Rydberg blockade on a 27-site patch of the triangular lattice, at detuning Δ = 1

27 atoms sit on a triangular grid of spacing 1 (dots are empty):
 1   2   3   4   5   .   .
   6   7   8   9  10   .
11  12  13  14  15  16  17
   .  18  19  20  21  22
 .   .  23  24  25  26  27
A radius of 1.9 blockades 106 pairs. No such pair may be doubly excited. In units of half the Rabi frequency, H = −Σ σˣᵢ − Δk on the allowed configurations, where k counts excited atoms and Δ = 1. Bound the lowest energy E₀.

Bounds, including those on Hψ/ψ, ⟨k⟩ and the cliques' levels, are rounded outwards (lower ones down, upper ones up). Widths come from the printed bounds.

Keeping the blockade only inside the cliques {1,2,6,7}, {3,4,8,9}, {5,10,15}, {11,12}, {13,18,19,23}, {14,24}, {16}, {17,21,22,27}, {20,25,26} enlarges the space, which can only lower the energy. Each clique is then a superatom whose drive grows as √size, with lowest level −(1 + √(1 + 4×4))/2 > −2.562, −(1 + √(1 + 4×3))/2 > −2.303, −(1 + √(1 + 4×2))/2 = −2 and −(1 + √(1 + 4×1))/2 > −1.619, so E₀ ≥ −4×2.562 − 2×2.303 − 2×2 − 1.619 = −20.473.

Off-diagonal elements are ≤ 0, so E₀ ≥ min Hψ/ψ for any ψ > 0 (Barta). The N(k) configurations with k excitations leave at most F(k) atoms free to be excited. Take ψ = 0.77ᵏ. Then Hψ/ψ (last column) is lowest for an excited set that leaves the most free:
k | N | such a set | its free atoms | F | −k/0.77 − k − 0.77F ≥
0 | 1 | {} | {1…27} | 27 | −20.79
1 | 27 | {1} | {3,4,5,8,9,10,12…27} | 22 | −19.24
2 | 245 | {2,11} | {4,5,9,10,13…17,19…27} | 18 | −18.46
3 | 937 | {1,3,5} | {12,14,16…27} | 14 | −17.68
4 | 1586 | {1,3,5,12} | {14,16,17,20…27} | 11 | −17.67
5 | 1165 | {1,3,5,12,23} | {14,16,17,21,22,25,26,27} | 8 | −17.66
6 | 426 | {1,3,5,12,14,23} | {16,17,22,25,26,27} | 6 | −18.42
7 | 96 | {1,3,5,12,14,23,25} | {16,17,27} | 3 | −18.41
8 | 14 | {1,3,5,12,14,16,23,25} | {27} | 1 | −19.16
9 | 1 | {1,3,5,12,14,16,23,25,27} | {} | 0 | −20.69
So this ψ gives E₀ ≥ −20.79. From above, ψ = 2.4ᵏ weights the rows by N×5.76ᵏ, mostly k = 4 (2.5%), k = 5 (10.7%), k = 6 (22.5%), k = 7 (29.3%), k = 8 (24.6%) and k = 9 (10.1%). The unrounded weights give ⟨k⟩ ≥ 6.921, so E₀ ≤ −(1 + 2/2.4)⟨k⟩ ≤ −12.68.

Now let ψ be any function of k. Barta gives E₀ ≥ −18.03 if every ratio r(k) = ψ(k+1)/ψ(k) has F(k)r(k) ≤ 18.03 − k − k/r(k−1). Rounding each down:
  r(0) = 18.03/27 → 0.6677
  r(1) = (18.03 − 1 − 1/0.6677)/22 → 0.706
  r(2) = (18.03 − 2 − 2/0.706)/18 → 0.7331
  r(3) = (18.03 − 3 − 3/0.7331)/14 → 0.7812
  r(4) = (18.03 − 4 − 4/0.7812)/11 → 0.8099
  r(5) = (18.03 − 5 − 5/0.8099)/8 → 0.857
  r(6) = (18.03 − 6 − 6/0.857)/6 → 0.8381
  r(7) = (18.03 − 7 − 7/0.8381)/3 → 0.8925
  r(8) = (18.03 − 8 − 8/0.8925)/1 → 1.0664
and finally 18.03 − 9 − 9/1.0664 ≈ 0.59 ≥ 0. This is a tridiagonal eigenproblem with squared off-diagonals (k+1)F(k) = 27, 44, 54, 56, 55, 48, 42, 24, 9. Rayleigh's upper bound replaces F(k) by its mean (k+1)N(k+1)/N(k), giving 27, 2²×245/27 ≈ 36.3, 3²×937/245 ≈ 34.4, 4²×1586/937 ≈ 27.1, 5²×1165/1586 ≈ 18.4, 6²×426/1165 ≈ 13.2, 7²×96/426 ≈ 11.0, 8²×14/96 ≈ 9.33, 9²×1/14 ≈ 5.79.

Or each excited atom brings its own factor:
atoms | neighbours | factor | true occupation ≈
1, 27 | 1: {2,6,7,11} | 0.94 | 0.65
5, 23 | 5: {4,8,9,10,15} | 0.94 | 0.70
11, 17 | 11: {1,6,7,12,18} | 0.76 | 0.03
2, 26 | 2: {1,3,6,7,8,12} | 0.76 | 0.01
3, 25 | 3: {2,4,6,7,8,9,13} | 0.94 | 0.68
4, 24 | 4: {3,5,7,8,9,10,14} | 0.76 | 0.003
6, 22 | 6: {1,2,3,7,11,12,13} | 0.48 | 0.003
10, 18 | 10: {4,5,9,14,15,16,17,21} | 0.48 | 0.003
12, 16 | 12: {2,6,7,8,11,13,18,19} | 0.94 | 0.64
9, 19 | 9: {3,4,5,8,10,13,14,15,16,20} | 0.28 | 0.001
7, 21 | 7: {1,2,3,4,6,8,11,12,13,14,18} | 0.28 | 0.001
8, 20 | 8: {2,3,4,5,7,9,12,13,14,15,19} | 0.48 | 0.001
13, 15 | 13: {3,6,7,8,9,12,14,18,19,20,23} | 0.76 | 0.001
14 | 14: {4,7,8,9,10,13,15,18,19,20,21,24} | 0.94 | 0.68
Of the 4498 configurations, none is worse than the first of these three:
  {1,3,5,12,14,16,23,25,27} excited, none free: −9 − 9/0.94 ≥ −18.575
  none excited, all free: −9×0.94 − 8×0.76 − 6×0.48 − 4×0.28 ≥ −18.540
  {2,4,11,13,15,17,24,26} excited, none free: −8 − 8/0.76 ≥ −18.527
So E₀ ≥ −18.575, against −20.79 with one factor.

Barta's and Rayleigh's bounds, each optimized separately, with parameters counted after symmetry and widths relative to the 5.7348 that driving provably gains below −9:
  ψ(k), from the two tridiagonal eigenvalues (9 parameters): [−18.0265, −13.0342], 87%
  a factor per excited atom (14 parameters, 0.2 s): [−18.5378, −14.7098], 67%
  × a function of k (22 parameters, 0.2 s): [−16.6437, −14.7154], 34%
  × a factor per free atom (36 parameters, 0.7 s): [−15.0244, −14.7335], 5.1%
  × pair factors at distance 2 in the blockade graph (110 parameters, 18 s): [−14.7911, −14.7345], 0.99%
  eigenvector (all 4498 configurations): [−14.7349, −14.7348]

Eigenvectors also give E₀ ≥ −13.2983 at Δ = 0.75 and −16.338 at 1.25. By concavity in Δ, the ground state's ⟨k⟩ lies between 4(14.7348 − 13.2983) = 5.746 and 4(16.338 − 14.7348) = 6.4128.